The order of the low levels of BeH₆⁸⁺ (centred octahedron, R = 1.5 bohr)

Two electrons move in the continuum around fixed nuclei: Be and H(2) are the poles of a regular octahedron and H(3), H(4), H(5) and H(6) go round its equator, all at a distance R from H(1) at its centre, where R = 1.5. In atomic units Ĥ = h₁ + h₂ + 1/r₁₂, with h = −∇²/2 − 1/r_H(1) − 4/r_Be − 1/r_H(2) − 1/r_H(3) − 1/r_H(4) − 1/r_H(5) − 1/r_H(6). Energies omit the nuclear repulsion, 5·1/1.5 + 4/1.5 + 8·1/2.1213 + 4·4/2.1213 + 2·1/3 + 4/3 ≈ 19.314. The point group is C4v, with H(1) at (0, 0, −0.45), Be at (0, 0, 1.05), H(2) at (0, 0, −1.95) and H(3) at (1.50, 0, −0.45) and the others placed by symmetry. Levels are numbered 1¹A₁, 2¹A₁, … in each sector. How much of their order can be proved?

Bounds are rounded outwards (lower ones down, upper ones up). Gaps come from the printed numbers.

The states of h below −2.17 are counted by the eigenvalues above 1 of its Birman–Schwinger kernel. Expanding that in 1995 Sturmians, with a bound on the rest, shows that eigenvalue number 29 is at most 0.989, so there are only 28: 10×a₁ + 6×e + 3×b₁ + 3×b₂. Gaussian orbitals |i⟩ approximate those, and 4×a₁ + 2×e + b₁ more allow for correlation. Bounds on their residuals prove h ≥ Σ eᵢ|i⟩⟨i| − 2.17(1 − P), where P projects on all 37. These are the main ones used below, with their radius about the centre of charge, their mean inverse distance from each kind of centre (which shows where they sit) and their e:

orbital | √⟨r²⟩ | ⟨1/r_H(1)⟩ | ⟨1/r_Be⟩ | ⟨1/r_H(2)⟩ | ⟨1/r_H(3)⟩ | e
1a₁ | 1.12 | 0.68 | 3.99 | 0.34 | 0.47 | −10.910
2a₁ | 1.03 | 1.45 | 0.84 | 0.57 | 0.66 | −6.191
1e | 1.42 | 0.75 | 0.84 | 0.42 | 0.60 | −5.081
3a₁ | 1.56 | 0.88 | 0.76 | 0.90 | 0.56 | −4.564
4a₁ | 1.9 | 0.61 | 0.95 | 0.33 | 0.47 | −4.347
2e | 1.7 | 0.66 | 0.80 | 0.45 | 0.59 | −4.155
1b₁ | 1.8 | 0.63 | 0.51 | 0.43 | 0.72 | −3.979
5a₁ | 2.0 | 0.81 | 0.71 | 0.42 | 0.56 | −3.789
1b₂ | 1.9 | 0.59 | 0.55 | 0.40 | 0.53 | −3.527

Without repulsion a configuration has its bare energy, the sum of its e. A state with an electron outside P is only known to lie above −10.910 − 2.17 = −13.080, a ceiling on every bound from these orbitals. Bazley's projection restores part of the repulsion: by Cauchy–Schwarz, 1/r₁₂ is at least the operator that is (Q r₁₂ Q)⁻¹ on a set Q of configurations and 0 elsewhere, so that replacement lowers every level. Here Q holds all 1369 products, and the true Ĥ in the same space gives upper bounds (46 s). Each gap is relative to the level's distance below the one-electron ion at −10.899.

level | leading configuration (uncertified) | its bare energy | lower | upper | gap
1¹A₁ | (1a₁)² 98% | −10.910 − 10.910 = −21.820 | −19.716 | −19.453 | 3.1%
1³A₁ | 1a₁ 2a₁ 98% | −10.910 − 6.191 = −17.101 | −16.404 | −16.382 | 0.40%
2¹A₁ | 1a₁ 2a₁ 95% | −10.910 − 6.191 = −17.101 | −16.348 | −16.304 | 0.81%
1³E | 1a₁ 1e 93% | −10.910 − 5.081 = −15.991 | −15.288 | −15.264 | 0.55%
1¹E | 1a₁ 1e 90% | −10.910 − 5.081 = −15.991 | −15.262 | −15.231 | 0.72%
2³A₁ | 1a₁ 3a₁ 92% | −10.910 − 4.564 = −15.474 | −14.884 | −14.857 | 0.68%
3¹A₁ | 1a₁ 3a₁ 87% | −10.910 − 4.564 = −15.474 | −14.830 | −14.777 | 1.4%
3³A₁ | 1a₁ 4a₁ 86% | −10.910 − 4.347 = −15.257 | −14.545 | −14.517 | 0.77%
4¹A₁ | 1a₁ 4a₁ 77% | −10.910 − 4.347 = −15.257 | −14.509 | −14.470 | 1.1%
1³B₁ | 1a₁ 1b₁ 99% | −10.910 − 3.979 = −14.889 | −14.397 | −14.370 | 0.78%
1¹B₁ | 1a₁ 1b₁ 99% | −10.910 − 3.979 = −14.889 | −14.397 | −14.369 | 0.81%
2³E | 1a₁ 2e 90% | −10.910 − 4.155 = −15.065 | −14.357 | −14.317 | 1.2%
2¹E | 1a₁ 2e 85% | −10.910 − 4.155 = −15.065 | −14.299 | −14.232 | 2.0%
4³A₁ | 1a₁ 5a₁ 84% | −10.910 − 3.789 = −14.699 | −14.083 | −14.049 | 1.1%
5¹A₁ | 1a₁ 5a₁ 74% | −10.910 − 3.789 = −14.699 | −14.016 | −13.943 | 2.4%
1³B₂ | 1a₁ 1b₂ 97% | −10.910 − 3.527 = −14.437 | −13.932 | −13.902 | 1.0%
1¹B₂ | 1a₁ 1b₂ 97% | −10.910 − 3.527 = −14.437 | −13.931 | −13.900 | 1.0%

The same calculation puts every other level at −13.833 or above, so exactly 7·1 + 2·2 + 6·3 + 2·6 = 41 states lie lower, counting each level's spin and spatial degeneracy. The proved order is 1¹A₁ < 1³A₁ < 2¹A₁ < 1³E < 1¹E < 2³A₁ < 3¹A₁ < 3³A₁ < 4¹A₁ < {1³B₁, 1¹B₁} < 2³E < 2¹E < 4³A₁ < 5¹A₁ < {1³B₂, 1¹B₂}, with overlapping enclosures in braces. Repulsion puts 1¹B₁ below 2¹E, although 1a₁ 1b₁ starts 0.176 above 1a₁ 2e.

Separate Temple–Lehmann bounds with correlated Gaussians narrow 1¹A₁ to [−19.4688222, −19.4687792], 1³A₁ to [−16.383997, −16.383145] and 1³E to [−15.26864, −15.26574].

Where one configuration makes up at least half of both a triplet and a singlet of the same symmetry, the best of these enclosures test Hund's rule. The means are those of the pure configuration in each spin:

configuration | levels | ⟨r₁₂⟩ | ⟨1/r₁₂⟩ | singlet − triplet | lower level
1a₁ 2a₁ | 1³A₁, 2¹A₁ | 1.56, 1.52 | 0.740, 0.845 | [0.035145, 0.079997] | triplet
1a₁ 1e | 1³E, 1¹E | 1.53, 1.49 | 0.787, 0.874 | [0.00374, 0.03764] | triplet
1a₁ 3a₁ | 2³A₁, 3¹A₁ | 2.06, 2.03 | 0.646, 0.758 | [0.027, 0.107] | triplet
1a₁ 4a₁ | 3³A₁, 4¹A₁ | 1.51, 1.48 | 0.802, 0.937 | [0.008, 0.075] | triplet
1a₁ 1b₁ | 1³B₁, 1¹B₁ | 2.13, 2.13 | 0.515, 0.516 | [−0.027, 0.028] | undecided
1a₁ 2e | 2³E, 2¹E | 1.80, 1.76 | 0.729, 0.827 | [0.018, 0.125] | triplet
1a₁ 5a₁ | 4³A₁, 5¹A₁ | 1.98, 1.97 | 0.615, 0.684 | [0.033, 0.140] | triplet
1a₁ 1b₂ | 1³B₂, 1¹B₂ | 2.07, 2.07 | 0.546, 0.549 | [−0.029, 0.032] | undecided